Which operators carry a lower bound: 3 electrons in 4 orbitals of HBe···H···H with H1 1.40 Å from Be and 1.17 Å from H4

The reacting complex HBe···H···H, with H1 1.40 Å from Be and 1.17 Å from H4, in a straight line. We keep 3 electrons in 4 localized ROHF/6-31G* orbitals of the doublet, and freeze the other 4. Filled in the mean field: 1 = σ(H1–Be). Half filled: 2 = sp(Be) − s(H4). Empty: 3 = p(Be), 4 = σ*(H1–Be).

Let a_p and b_p remove an up and a down electron from orbital p, and E_pq = a_p†a_q + b_p†b_q. Then H = Σ h_pq E_pq + ½ Σ (pq|rs) (E_pq E_rs − δ_qr E_ps) is defined by these rounded integrals, with h_pq = h_qp and (pq|rs) = (qp|rs) = (rs|pq). Any others are set to zero. That can drop small repulsion integrals, apart from their mean field, which we add to h. With that and the rounding, this H is only a model of the active space. Energies are in millihartree.
h11 = −1417, h22 = −1041, h33 = −683, h44 = −614, h12 = 46, h14 = −178, h24 = −14
(11|11) = 537, (11|22) = 386, (11|33) = 301, (11|44) = 518, (22|22) = 503, (22|33) = 221, (22|44) = 352, (33|33) = 365, (33|44) = 313, (44|44) = 540
(12|12) = 79, (13|13) = 22, (14|14) = 120, (23|23) = 10, (24|24) = 41, (34|34) = 26
(11|12) = 37, (11|14) = 121, (11|24) = 7, (22|12) = −83, (22|14) = 35, (22|24) = 68, (33|12) = 57, (33|14) = −18, (33|24) = −45, (44|12) = 47, (44|14) = 135
(12|24) = −44, (13|23) = 14, (13|34) = −21, (14|24) = 25, (23|34) = −16

E₀ is the lowest energy of this finite-basis H for 3 electrons with total spin 1/2. ⟨H⟩ is linear in the moments γ_pq = ⟨E_pq⟩ and Γ(pq|rs) = ⟨E_pq E_rs⟩ − δ_qr γ_ps, the spin-free one- and two-electron reduced density matrices (RDMs). As H is real, we can take the state to be real, with γ_pq = γ_qp and Γ(pq|rs) = Γ(rs|pq) = Γ(qp|sr). Minimizing ⟨H⟩ over all values of the moments that meet a chosen set of necessary conditions is a semidefinite program, and gives a lower bound (the variational 2-RDM method, or bootstrap).

Our operators are the excitations E_pq, the triplet excitations M_pq = √6 b_p†a_q, the singlet pairs S_pq = b_q a_p + b_p a_q, the triplet pairs T_pq = √6 a_q a_p, the hole pairs S† and T†, and c_p = √2 a_p and c†. The square roots only clear fractions. Averaging a state over all directions of its spin leaves γ and Γ unchanged, so we always do so, for trial states too. Then γ and Γ determine the averages of our operators' products. Normal ordering gives
⟨E_pq†E_rs⟩ = δ_pr γ_qs + Γ(qp|rs)
⟨M_pq†M_rs⟩ = 3δ_pr γ_qs − Γ(qp|rs) − 2Γ(qs|rp)
⟨S_pq†S_rs⟩ = Γ(pr|qs) + Γ(ps|qr)
⟨T_pq†T_rs⟩ = Γ(pr|qs) − Γ(ps|qr)
For holes, add 2δ_pq w_rs + 2δ_rs w_pq − δ_ps w_rq − δ_rq w_ps to each Γ(pq|rs), where w = δ − γ.

The N-representability conditions that we impose are:
- Sum rules, two for the number of electrons and one for the total spin: R = Σ γ_pp − 3, R_pq = Σ_r Γ(pq|rr) − 2γ_pq and V = Σ Γ(pq|qp) are zero.
- Box bounds: 0 ≤ γ_pp ≤ 2, 0 ≤ Γ(pp|qq) ≤ 4, and any other γ is within ±1 and Γ within ±2.
- ⟨A†A⟩ ≥ 0 for each single operator A above.
- The square O†O has ⟨O†O⟩ ≥ 0 for every real combination O of the operators in a chosen basis, so that their moment matrix ⟨A†B⟩ is positive semidefinite. It has a block for each type of operator, and the constant 1 counts as type E. Complete blocks give the P (S, T), Q (S†, T†) and G (E, M) conditions.

This H is small enough to diagonalize, so we do that first. To make a trial state, we take the main kets of the exact lowest state, and optimize and round their amplitudes. This trial state, which we don't normalize, gives an upper bound. In its kets, pq creates the singlet pair a_p†b_q† + a_q†b_p†, pp creates a_p†b_p†, and a lone p creates a_p†.
ψ = 100|11 2⟩ − 8|44 2⟩ − 6|24 1⟩ − 3|14 2⟩ + 2|33 1⟩ − 2|33 2⟩ + 2|44 1⟩
Its energy is U ≈ −2659.723, and its correlation energy, counted from its first ket, is 14.7. The orbitals hold 1.98, 1.00, 0.00 and 0.02 electrons. By the gap we mean U minus the lower bound, and by a gain or loss a rise or fall of the lower bound. We also use E₀ to judge our progress and decide when to stop.

We start with all 73 operators in the basis. The bound is then −2661.365, and the gap is 1.642. Adding the T1 and T2 conditions as well, ⟨O†O + OO†⟩ ≥ 0 for every cubic O, would leave 0.249. The question is which of our operators the bound needs, if we let the gap grow to a limit of about 10.3. Choices are made before rounding, and ties or very near ties are broken arbitrarily. Gains, losses and computed bounds follow from the rounded gaps, so a very small gain or loss shows as zero. Moments, matrix entries, weights and other diagnostics are each rounded from unrounded values, so they can disagree in the last digits, or show as zero when small. Numbers are computed in floating point unless they are called proved. Proved bounds are rounded outwards, and the windows between them come from the printed numbers, as do percentages. By the minimizer we mean the optimal moments, taken near their analytic centre if they aren't unique.

Leaving aside the smallest blocks:
block | operators | gap without it | gap with no other block
E | 17 | 2.377 | 30.0
M | 16 | 4.79 | 130.2
S | 10 | 5.84 | 867
S† | 10 | 6.22 | 835
T | 6 | 1.676 | 3817
T† | 6 | 1.642 | 3619

The dual solution is a certificate: it writes ⟨H⟩ as the bound plus nonnegative terms, such as weighted squares. A term's slack is its value in ψ, so the slacks add up to the gap and show where the bound, or ψ, falls short. In a tight certificate, an operator's square can therefore have a large weight only if the operator nearly annihilates ψ. A certificate's split into squares isn't unique, so squares that we quote in different places can come from different splits.

These are some of the certificate's main squares:
weight | operator | slack
216 | M14 + 0.17 M33 − 0.15 M11 + 0.1 M24 + … | 0.38
110 | S33 + 0.12 S44 − 0.06 S24 + 0.06 S12 + … | 0.04
99 | E44 + 0.99 E11 + 0.95 E12 − 1.98 + … | 0.49
31 | E24 − 0.21 E12 − 0.17 E33 − 0.11 E21 + … | 0.20
25 | S12† − 0.83 S22† + 0.43 S14† − 0.43 S11† + … | 0.05
Since M14 takes an electron from the nearly empty σ*(H1–Be), it nearly annihilates ψ, and its square averages to only 0.050 there.
To see why S33 and S12 go together, note that S33|33 1⟩ = −2 S12|11 2⟩. These kets have amplitudes 2 and 100 in ψ, so they cancel in S33 + 0.04 S12. Its square averages to 0.0016 in ψ, against 0.0032 for S33 alone.
The sum E11 + E44 counts the electrons in σ(H1–Be) and σ*(H1–Be) together, and that number fluctuates much less than its parts: its variance is 0.0024 in ψ, against 0.032 for E44 alone.

We first remove the whole of blocks T, T†, c and c†, which leaves a gap of 1.676. We then try removing each operator in turn, and drop E22, E23, M12, M21, M23, M34, M43, M44, S13†, S23† and S34†, which add little. That leaves a gap of 1.702. From here we remove one operator at a time. Removing an operator is like adding an infinite ε to its diagonal entry in the moment matrix. As ε grows, the bound falls at the rate Z, the operator's diagonal entry in the certificate's Gram matrix. But Z shrinks as other operators take over, at first over the range r = −Z/(dZ/dε). So Zr is a rough guide to the loss. It is usually too low, and far too low if the others can't take over fully. One extra solve gives Z and r for every operator, from the interior-point solver's Hessian on the central path at a barrier weight of gap/200. The first time, we try every removal by solving again. After that we try the four with the least Zr, five at random, and those that lost least when last tried. We take the one that loses least, and the tables show it with a random sample of the others that we tried.

Next we remove S33†, which leaves a gap of 1.717.

With 41 operators left, the gap is 1.717. We try 11 removals, and show 7.
operator | Z | r | Zr | loss
E42 | 0.74 | 0.51 | 0.38 | 0.428
M13 | 8.9 | 0.0035 | 0.031 | 0.021
M31 | 0.012 | 1.9 | 0.023 | 0.021
M32 | 0.0082 | 1.5 | 0.012 | 0.021
M33 | 2.0 | 0.0054 | 0.011 | 0.021
S22† | 23 | 0.021 | 0.48 | 4.97
S44† | 0.087 | 1.1 | 0.10 | 0.167
We remove M32, which moves an electron from sp(Be) − s(H4) to p(Be) and flips its spin.
The new minimizer has Γ(13|13) = −0.059 (−0.039 in ψ; coefficient 22 in ⟨H⟩, counting every term with this moment) and Γ(11|33) = 0.0019 (0.0008 in ψ). For A = M13, B = M31 and C = M32,
⟨A†A⟩ = 3γ33 − 2Γ(11|33) − Γ(13|31) = 0.0052
⟨A†B⟩ = −3Γ(13|13) = 0.176, ⟨B†B⟩ = 3γ11 − 2Γ(11|33) − Γ(13|31) = 5.93
⟨A†C⟩ = −3Γ(13|23) = 0.064, ⟨B†C⟩ = 3γ12 − 2Γ(12|33) − Γ(13|32) = −0.06, ⟨C†C⟩ = 3γ22 − 2Γ(22|33) − Γ(23|32) = 2.99
So O = A − 0.03B − 0.02C has ⟨O†O⟩ = −0.0015, against 0.00062 in ψ.

Next we remove these, with the gap after each: M13 → 1.738; M31 → 1.738; M33 → 1.750; E32 → 1.765.

With 36 operators left, the gap is 1.765. We try 10 removals, and show 8.
operator | Z | r | Zr | loss
E12 | 91 | 0.012 | 1.1 | 0.804
E31 | 0.056 | 1.1 | 0.062 | 0.098
E34 | 2.4 | 0.011 | 0.026 | 0.028
E41 | 0.13 | 0.40 | 0.052 | 0.130
S24 | 34 | 0.0034 | 0.12 | 64.2
S14† | 11 | 0.0046 | 0.051 | 0.081
S22† | 23 | 0.019 | 0.44 | 4.95
S24† | 0.28 | 0.28 | 0.078 | 0.122
We remove E34, which moves an electron from σ*(H1–Be) to p(Be).
The new minimizer has Γ(34|43) = −0.0017 (0.0000 in ψ; coefficient 26 in ⟨H⟩) and Γ(34|34) = 0.0064 (0.0039 in ψ; coefficient 26 in ⟨H⟩). For A = E43 and B = E34,
⟨A†A⟩ = γ33 + Γ(34|43) = 0.00140
⟨A†B⟩ = Γ(34|34) = 0.0064, ⟨B†B⟩ = γ44 + Γ(34|43) = 0.020
So O = A − 0.3B has ⟨O†O⟩ = −0.00064, against 0.00090 in ψ.

With 35 operators left, the gap is 1.793. We try 12 removals, and show 6.
operator | Z | r | Zr | loss
E11 | 129 | 0.0078 | 1.0 | 0.929
E14 | 16 | 0.0067 | 0.11 | 0.353
M11 | 8.4 | 0.046 | 0.39 | 0.510
S11 | 0.33 | 3.1 | 1.0 | 2.50
S12† | 28 | 0.0046 | 0.13 | 0.154
S14† | 11 | 0.0051 | 0.056 | 0.095
We remove S14†, which puts a singlet pair into σ(H1–Be) and σ*(H1–Be).
The new minimizer has Γ(11|24) = −0.04 (0.00 in ψ; coefficient 14 in ⟨H⟩). For A = S14†, B = S12† and C = S24†,
⟨A†A⟩ = 2 − γ11 − γ44 + Γ(11|44) + Γ(14|41) = 0.0008
⟨A†B⟩ = −γ24 + Γ(11|24) + Γ(12|41) = −0.0016, ⟨B†B⟩ = 2 − γ11 − γ22 + Γ(11|22) + Γ(12|21) = 0.0125
⟨A†C⟩ = −γ12 + Γ(12|44) + Γ(14|42) = 0.016, ⟨B†C⟩ = −γ14 + Γ(12|24) + Γ(14|22) = 0.098, ⟨C†C⟩ = 2 − γ22 − γ44 + Γ(22|44) + Γ(24|42) = 0.99
So O = A + 0.7B − 0.1C has ⟨O†O⟩ = −0.0023, against 0.0052 in ψ.

With 34 operators left, the gap is 1.888. We try 8 removals, and show 6.
operator | Z | r | Zr | loss
E31 | 0.070 | 1.1 | 0.077 | 0.121
E43 | 10 | 0.0063 | 0.063 | 0.097
E44 | 123 | 0.0087 | 1.1 | 1.066
S23 | 43 | 0.00061 | 0.026 | 120.1
S12† | 20 | 0.0031 | 0.062 | 0.063
S24† | 0.17 | 0.27 | 0.046 | 0.048
We remove S24†, which puts a singlet pair into sp(Be) − s(H4) and σ*(H1–Be). That makes the constant matter more: its loss rises from 1.14 to 1.61.
The new minimizer has γ12 = −0.018 (−0.002 in ψ; coefficient 92 in ⟨H⟩). For A = S12†, B = S22†, C = S11† and D = S24†,
⟨A†A⟩ = 2 − γ11 − γ22 + Γ(11|22) + Γ(12|21) = 0.01242
⟨A†B⟩ = −2γ12 + 2Γ(12|22) = 0.00822, ⟨B†B⟩ = 4 − 4γ22 + 2Γ(22|22) = 0.01326
⟨A†C⟩ = −2γ12 + 2Γ(11|12) = −0.00197, ⟨B†C⟩ = 2Γ(12|12) = −0.01226, ⟨C†C⟩ = 4 − 4γ11 + 2Γ(11|11) = 0.0436
⟨A†D⟩ = −γ14 + Γ(12|24) + Γ(14|22) = 0.0973, ⟨B†D⟩ = −2γ24 + 2Γ(22|24) = 0.0348, ⟨C†D⟩ = 2Γ(12|14) = −0.0406, ⟨D†D⟩ = 2 − γ22 − γ44 + Γ(22|44) + Γ(24|42) = 0.993
So O = A − 0.6B − 0.2C − 0.09D has ⟨O†O⟩ = −0.00025, against 0.0026 in ψ.

Next we remove S12†, which leaves a gap of 1.951.

With 32 operators left, the gap is 1.951. We try 10 removals, and show 9.
operator | Z | r | Zr | loss
1 | 552 | 0.0044 | 2.4 | 52.6
E24 | 85 | 0.020 | 1.7 | 2.49
E31 | 0.072 | 1.2 | 0.086 | 0.137
E41 | 0.15 | 0.36 | 0.054 | 0.049
E43 | 10 | 0.0075 | 0.075 | 0.095
S11 | 0.40 | 2.1 | 0.84 | 2.67
S22 | 8.2 | 0.0081 | 0.066 | 21.57
S23 | 45 | 0.00062 | 0.028 | 120.1
S34 | 69 | 0.0065 | 0.45 | 64.4
We remove E41, which moves an electron from σ(H1–Be) to σ*(H1–Be).
The new minimizer has Γ(14|33) = 0.004 (0.000 in ψ; coefficient −36 in ⟨H⟩) and Γ(14|14) = −0.178 (−0.158 in ψ; coefficient 120 in ⟨H⟩). For A = E14, B = E33 and C = E41,
⟨A†A⟩ = γ44 + Γ(14|41) = 0.0175
⟨A†B⟩ = Γ(14|33) = 0.0043, ⟨B†B⟩ = γ33 + Γ(33|33) = 0.0063
⟨A†C⟩ = Γ(14|14) = −0.178, ⟨B†C⟩ = Γ(14|33) = 0.004, ⟨C†C⟩ = γ11 + Γ(14|41) = 1.97
So O = A − 0.6B + 0.1C has ⟨O†O⟩ = −0.0018, against 0.0023 in ψ.

With 31 operators left, the gap is 2.000. We try 12 removals, and show 7.
operator | Z | r | Zr | loss
E12 | 136 | 0.17 | 23 | 127.0
E14 | 3.5 | 0.021 | 0.074 | 0.328
E31 | 0.070 | 1.2 | 0.084 | 0.126
E44 | 133 | 0.023 | 3.1 | 9.41
S11 | 0.46 | 2.1 | 1.0 | 3.69
S14 | 351 | 0.016 | 5.6 | 16.36
S33 | 108 | 0.11 | 12 | 203.6
We remove E31, which moves an electron from σ(H1–Be) to p(Be). That makes S11 matter more: its loss rises from 3.69 to 44.2.
The new minimizer has Γ(13|13) = −0.076 (−0.04 in ψ; coefficient 22 in ⟨H⟩), Γ(13|34) = −0.0028 (0.0000 in ψ; coefficient −42 in ⟨H⟩), Γ(13|31) = −0.0023 (−0.0004 in ψ; coefficient 22 in ⟨H⟩), γ11 = 1.98, γ33 = 0.0041, Γ(13|43) = 0.000 and Γ(34|43) = 0.000. For O = E13 + 0.4 E43 + 0.04 E31,
⟨O†O⟩ = [γ33 + Γ(13|31)] + 0.16[γ33 + Γ(34|43)] + 0.0016[γ11 + Γ(13|31)] + 0.8Γ(13|34) + 0.08Γ(13|13) + 0.032Γ(13|43) = 0.0018 + 0.0007 + 0.0032 − 0.0022 − 0.0061 + 0.0000 = −0.0026, against 0.0014 in ψ.

With 30 operators left, the gap is 2.126. We try 10 removals, and show 8.
operator | Z | r | Zr | loss
E42 | 1.1 | 0.89 | 1.0 | 1.85
M24 | 2.1 | 0.065 | 0.14 | 0.304
M42 | 0.11 | 5.5 | 0.61 | 0.812
S22 | 10 | 0.010 | 0.10 | 21.55
S23 | 44 | 0.00062 | 0.027 | 120.2
S24 | 16 | 0.0044 | 0.070 | 64.8
S34 | 71 | 0.017 | 1.2 | 65.3
S44† | 0.19 | 1.4 | 0.27 | 0.459
We remove M24, which moves an electron from σ*(H1–Be) to sp(Be) − s(H4) and flips its spin.
The new minimizer has Γ(11|24) = −0.029 (−0.002 in ψ; coefficient 14 in ⟨H⟩). For A = M11 and B = M24,
⟨A†A⟩ = 3γ11 − 3Γ(11|11) = 0.0011
⟨A†B⟩ = −Γ(11|24) − 2Γ(12|41) = 0.0128, ⟨B†B⟩ = 3γ44 − 2Γ(22|44) − Γ(24|42) = 0.029
So O = A − 0.4B has ⟨O†O⟩ = −0.0045, against 0.021 in ψ.

With 29 operators left, the gap is 2.430. We try 11 removals, and show 8.
operator | Z | r | Zr | loss
E14 | 3.4 | 0.012 | 0.041 | 0.381
M11 | 5.7 | 0.10 | 0.57 | 2.45
M41 | 1.4 | 8.1 | 11 | 5.40
S11 | 0.65 | 2.3 | 1.5 | 44.0
S22 | 7.3 | 0.011 | 0.080 | 21.76
S23 | 46 | 0.00076 | 0.035 | 120.2
S24 | 23 | 0.0068 | 0.16 | 64.7
S44† | 0.16 | 1.5 | 0.24 | 0.358
We remove S44†, which puts a singlet pair into σ*(H1–Be).
The new minimizer has Γ(12|12) = −0.014 (0.000 in ψ; coefficient 79 in ⟨H⟩). For A = S11†, B = S22† and C = S44†,
⟨A†A⟩ = 4 − 4γ11 + 2Γ(11|11) = 0.044
⟨A†B⟩ = 2Γ(12|12) = −0.029, ⟨B†B⟩ = 4 − 4γ22 + 2Γ(22|22) = 0.019
⟨A†C⟩ = 2Γ(14|14) = −0.37, ⟨B†C⟩ = 2Γ(24|24) = 0.00, ⟨C†C⟩ = 4 − 4γ44 + 2Γ(44|44) = 3.95
So O = A + 0.9B + 0.1C has ⟨O†O⟩ = −0.027, against 0.0057 in ψ.

With 28 operators left, the gap is 2.788. We try 9 removals, and show 6.
operator | Z | r | Zr | loss
E13 | 53 | 0.038 | 2.0 | 0.55
E14 | 4.6 | 0.012 | 0.055 | 0.46
E43 | 20 | 0.020 | 0.40 | 0.55
M22 | 0.63 | 3.0 | 1.9 | 3.22
M41 | 1.6 | 14 | 22 | 6.49
S23 | 49 | 0.0010 | 0.049 | 120.2
We remove E14, which moves an electron from σ*(H1–Be) to σ(H1–Be).
The new minimizer has Γ(12|41) = 0.114 (0.00 in ψ; coefficient 0 in ⟨H⟩), γ22 = 0.995, γ24 = −0.059, γ44 = 0.025, Γ(12|21) = −0.979 and Γ(14|41) = −0.008. For O = E12 − E14,
⟨O†O⟩ = [γ22 + Γ(12|21)] + [γ44 + Γ(14|41)] − 2[γ24 + Γ(12|41)] = 0.016 + 0.017 − 0.110 = −0.077, against 0.031 in ψ.

Next we remove M42, which leaves a gap of 4.57.

With 26 operators left, the gap is 4.57. We try 12 removals, and show 5.
operator | Z | r | Zr | loss
E21 | 1.7 | 0.67 | 1.1 | 1.35
E33 | 104 | 0.22 | 23 | 132.2
E42 | 1.1 | 0.68 | 0.75 | 1.64
M11 | 4.2 | 1.0 | 4.2 | 31.5
S24 | 39 | 0.018 | 0.70 | 165.8
We remove E21, which moves an electron from σ(H1–Be) to sp(Be) − s(H4). That makes E42 matter more: its loss rises from 1.64 to 6.93.
The new minimizer has Γ(12|24) = 0.156 (0.10 in ψ; coefficient −88 in ⟨H⟩), Γ(11|24) = −0.19 (0.00 in ψ; coefficient 14 in ⟨H⟩), γ11 = 1.95, γ14 = 0.013, γ44 = 0.026, Γ(11|11) = 1.92, Γ(11|12) = −0.04, Γ(12|21) = −0.95 and Γ(24|42) = −0.005. For O = E24 − 0.2 E21 + 0.05 E11,
⟨O†O⟩ = [γ44 + Γ(24|42)] + 0.04[γ11 + Γ(12|21)] + 0.0025[γ11 + Γ(11|11)] − 0.4[γ14 + Γ(12|24)] + 0.1Γ(11|24) − 0.02Γ(11|12) = 0.0210 + 0.0400 + 0.0097 − 0.0676 − 0.0190 + 0.0008 = −0.0151, against 0.026 in ψ.

Next we remove M22, which leaves a gap of 10.12.

Every removal that we try now would take the gap past our limit, so we stop. A check of all the removals shows that the cheapest, of M41, would raise it to 14.46. We end with these 24 operators, for which the bound is −2669.84 and the gap is 10.12:
Complete blocks: S
Block E: 1, E11, E12, E13, E24, E33, E42, E43, E44
Block M: M11, M14, M41
Block S†: S11†, S22†

Losses don't add. Two operators that can stand in for each other lose more together than the sum, and two that need each other lose less. We try a random 40 of the 184 pairs that share an orbital or a block. These are the three that lose most relative to the sum, the two that lose least, and two more at random:
A | B | without A | without B | without both
E13 | E42 | 78.0 | 27.4 | 294
E13 | E43 | 78.0 | 78.0 | 78.0
E24 | S14 | 12.32 | 472 | 674
E44 | M14 | 117.9 | 57.8 | 149.9
M14 | S11† | 57.8 | 35.8 | 58.3
M41 | S11 | 4.34 | 47.6 | 268.1
S22 | S22† | 23.5 | 35.8 | 181.2

For comparison, a greedy search upwards from an empty basis picks these, with the gap after each: S12†, S22† and S24† → 2582; E14, E24 and E33 → 1758; E41 → 1446; E22 → 1201; E12 → 973; S11† → 773; S33† → 618; S44† → 481; S14† → 386; E11 → 298.5; S13, S23 and S34 → 91.0; E42 → 77.8; S33 and S44 → 54.8; S24 → 40.9; S14 → 22.06; S12 → 16.90; S11 → 10.29.

For a proof in whole numbers, we take the conditions that we chose, and leave out operators or split blocks wherever that loses little. We then search for whole numbers near their sum-of-squares certificate for 4⟨H⟩, by lattice reduction and simulated annealing, having found nothing good enough for 2⟨H⟩. Each Gram matrix Z below is given by its lower triangle. It is positive semidefinite, since in Gaussian elimination no pivot is negative, and a zero pivot has only zeros beside it, and so Σ Z_AB ⟨A†B⟩ ≥ 0.

1: 1777
E12: −878 610
E44: −923 396 543
E11: −915 446 482 472
E33: −781 480 340 394 460
E24: 40 −88 49 −11 −120 116
E42: 97 −110 −21 −47 −82 34 29
Pivots: 1777, 176, 43, 0.14, 29, 0.38, 0.17

E13: 238
E43: 194 159
Pivots: 238, 0.87

M14: 500
M11: −100 22
M41: −50 10 5
Pivots: 500, 2, 0

S14: 1297
S44: 167 433
S33: −42 26 398
S24: 100 −57 −32 331
S22: −44 24 10 93 72
S12: 0 50 28 −66 −12 18
S11: 4 45 22 0 6 5 6
Pivots: 1297, 411, 394, 310, 35, 0.13, 0.05

S34: 512
S23: −64 352
S13: −278 56 162
Pivots: 512, 344, 10

S11†: 94
S22†: 73 58
Pivots: 94, 1.3

Single squares, with |O|² = O†O: 116|M44|² + 255|T34|²
Sum rules: −2767 R + 624 R11 − 616 R12 + 412 R14 + 902 R22 + 172 R24 − 370 R33 + 175 R44 − 156 V
Subtract the averages of all these from 4⟨H⟩. For example, these coefficients of 4⟨H⟩ split as follows:
γ12: 368 = −864 (E) + 1232 (sum rules)
Γ(12|21): 316 = 610 (E) + 18 (S) − 312 (sum rules)
Γ(12|24): −352 = −220 (E) − 132 (S)
Γ(12|44): 376 = 792 (E) + 200 (S) − 616 (sum rules)
Γ(13|13): 88 = 88 (S)
Γ(13|23): 112 = 112 (S)
Γ(14|14): 480 = 300 (M) + 180 (S)
Γ(14|24): 200 = 200 (S)
Γ(14|41): 480 = −505 (M) + 1297 (S) − 312 (sum rules)
The remainder is −10686 + 22Γ(11|44), which by the box bounds is at least −10686.
So E₀ ≥ −10686/4. The computed bound was −2669.84, so this shorter proof gives up 1.66.

With the trial state, we have proved −2671.50 ≤ E₀ ≤ −2659.72, a window of 11.78, or 80% of ψ's correlation energy. Our earlier diagonalization gave E₀ ≈ −2659.94, so the lower bound is off by 11.56 and the upper by 0.22.